Enclosing the natural occupation numbers of PH₂

PH₂ lies in the yz plane, with z pointing from P along the bisector of its two equal bonds. It has P–H = 1.43 Å and ∠HPH = 91°. Ĥ is the Coulomb Hamiltonian of 7 electrons (10 more are frozen) in 6 orbitals: 4a₁² 2b₂² 5a₁² 2b₁¹ of Hartree–Fock (ROHF) in cc-pVDZ, and the 2 virtual combinations closest to the STO-3G space. Its rounded integrals define a finite-basis problem, not the continuum one. Energies are in mEh, with totals counted from E(ROHF) = −341.867 Eh. The spin-averaged Fock levels are 4a₁ −818 (68% on P), 2b₂ −514 (59% on H), 5a₁ −417 (80% on P), 2b₁ −156 (100% on P), 3b₂ 384 (59% on P) and 6a₁ 479 (53% on P). Percentages are uncertified weights of orbitals on sets of like atoms and, below, of vectors in excitations i → a of the ROHF determinant (only the largest are listed).

ψ is the lowest of 49 ²B₁ states (in C₂v), and n₁ ≥ … ≥ n₆ are the eigenvalues of its spin-summed one-electron density matrix. Given sharp floors L under its energy and β under the next level, bound them from the energies E and occupations of trial states φ: Ritz vectors in the Hartree–Fock determinant's Krylov spaces. Bounds are rounded outwards. Widths are taken from the printed bounds; other table entries, intermediate steps and diagnostics use unrounded values.

As an exception, sums of occupations come from their rounded bounds. The margin (±) from Weyl's inequality is rounded up.

The second ²B₁ level (71% 2b₂ → 3b₂), rounded down, is β = 436. A verified Cholesky factorization of Ĥ − β plus a rank-one term proves that only ψ lies below it (this step needs the whole matrix, and is not timed below). A converged Temple bound gives L ≈ −33.263. By Eckart, the angle between φ and ψ has sin²θ ≤ (E − L)/(β − L). Half of any orbital's occupation is a probability, sin²α, and no measurement separates two states by more than their angle, so α moves by at most θ. By min–max this holds for each n_k.

Krylov 2 lies 2.2298 above L, so θ ≤ arcsin √(2.2298/469.263) ≈ 0.06899. Its n₅ = 0.0222 has α = 0.1056, so ψ's lies between 2 sin²(0.1056 − θ) and 2 sin²(0.1056 + θ), in [0.002, 0.061]. Its n₃ = 1.9802 has α = 1.4710, so ψ's lies between 2 sin²(1.4710 − θ) and 2 sin²(1.4710 + θ), in [1.943, 1.999]. Weyl's inequality with the trace distance gives only n₅ = 0.0222 ± 0.138, which does not even prove it positive. The last column divides by the uncertified true n₅ = 0.0287.
φ | dimension | ms to find φ | E − L | θ ≤ | true θ (uncertified) | n₃ of φ | of ψ | n₅ of φ | of ψ | width/n₅
ROHF | 1 | <0.1 | 33.3 | 0.270 | 0.17 | 2 | [1.858, 2] | 0 | [0, 0.142] | 4.9
Krylov 2 | 2 | 0.3 | 2.23 | 0.0690 | 0.047 | 1.9802 | [1.943, 1.999] | 0.0222 | [0.002, 0.061] | 2.1
Krylov 4 | 4 | 0.5 | 0.128 | 0.0166 | 0.015 | 1.9740 | [1.965, 1.981] | 0.0282 | [0.020, 0.037] | 0.59
Krylov 6 | 6 | 0.7 | 0.00427 | 0.00302 | 0.0021 | 1.9741 | [1.9726, 1.9754] | 0.0286 | [0.0272, 0.0301] | 0.10
Krylov 8 | 8 | 1 | 7.83×10⁻⁵ | 0.000409 | 0.00031 | 1.9739 | [1.97370, 1.97408] | 0.0287 | [0.02845, 0.02885] | 0.014

With Krylov 8's θ ≤ 0.000409:
occupation | φ's natural orbital | in φ | α | in ψ
n₁ | 68% 4a₁ | 1.99498 | 1.52067 | [1.99489, 1.99506]
n₂ | 68% 5a₁ | 1.97863 | 1.46725 | [1.97846, 1.97881]
n₃ | 100% 2b₂ | 1.97389 | 1.45629 | [1.97370, 1.97408]
n₄ | 100% 2b₁ | 1.00000 | 0.78540 | [0.9991, 1.0009]
n₅ | 100% 3b₂ | 0.02865 | 0.11998 | [0.02845, 0.02885]
n₆ | 100% 6a₁ | 0.02385 | 0.10941 | [0.02366, 0.02403]

The weak occupations, from n₅ on, add up to [0.05211, 0.05288], while 7 less the others gives [0.0511, 0.0539]. Between 0.02 and 1.98, a common rule for choosing active orbitals, lie n₂ to n₆, and provably no others. Lowering L by 0.1 would widen n₅ to [0.022, 0.037], by 1 to [0.010, 0.055] and by 10 to [0, 0.138].

Varying ∠HPH, with new orbitals, Krylov 8 gives:
∠HPH | E − L | β − L | θ ≤ | n₃ of φ | of ψ | n₅ of φ | of ψ
91° | 7.83×10⁻⁵ | 469 | 0.000409 | 1.9739 (2b₂) | [1.97370, 1.97408] | 0.0287 (3b₂) | [0.02845, 0.02885]
120° | 0.000314 | 402 | 0.000884 | 1.9746 (2b₂) | [1.97421, 1.97501] | 0.0320 (6a₁) | [0.03156, 0.03246]
140° | 0.000837 | 298 | 0.00168 | 1.9690 (5a₁) | [1.9681, 1.9698] | 0.0430 (6a₁) | [0.0420, 0.0440]
160° | 0.00856 | 200 | 0.00655 | 1.9622 (4a₁) | [1.9585, 1.9657] | 0.0584 (6a₁) | [0.0540, 0.0629]

So n₅ rises at each step from 91° to 160°.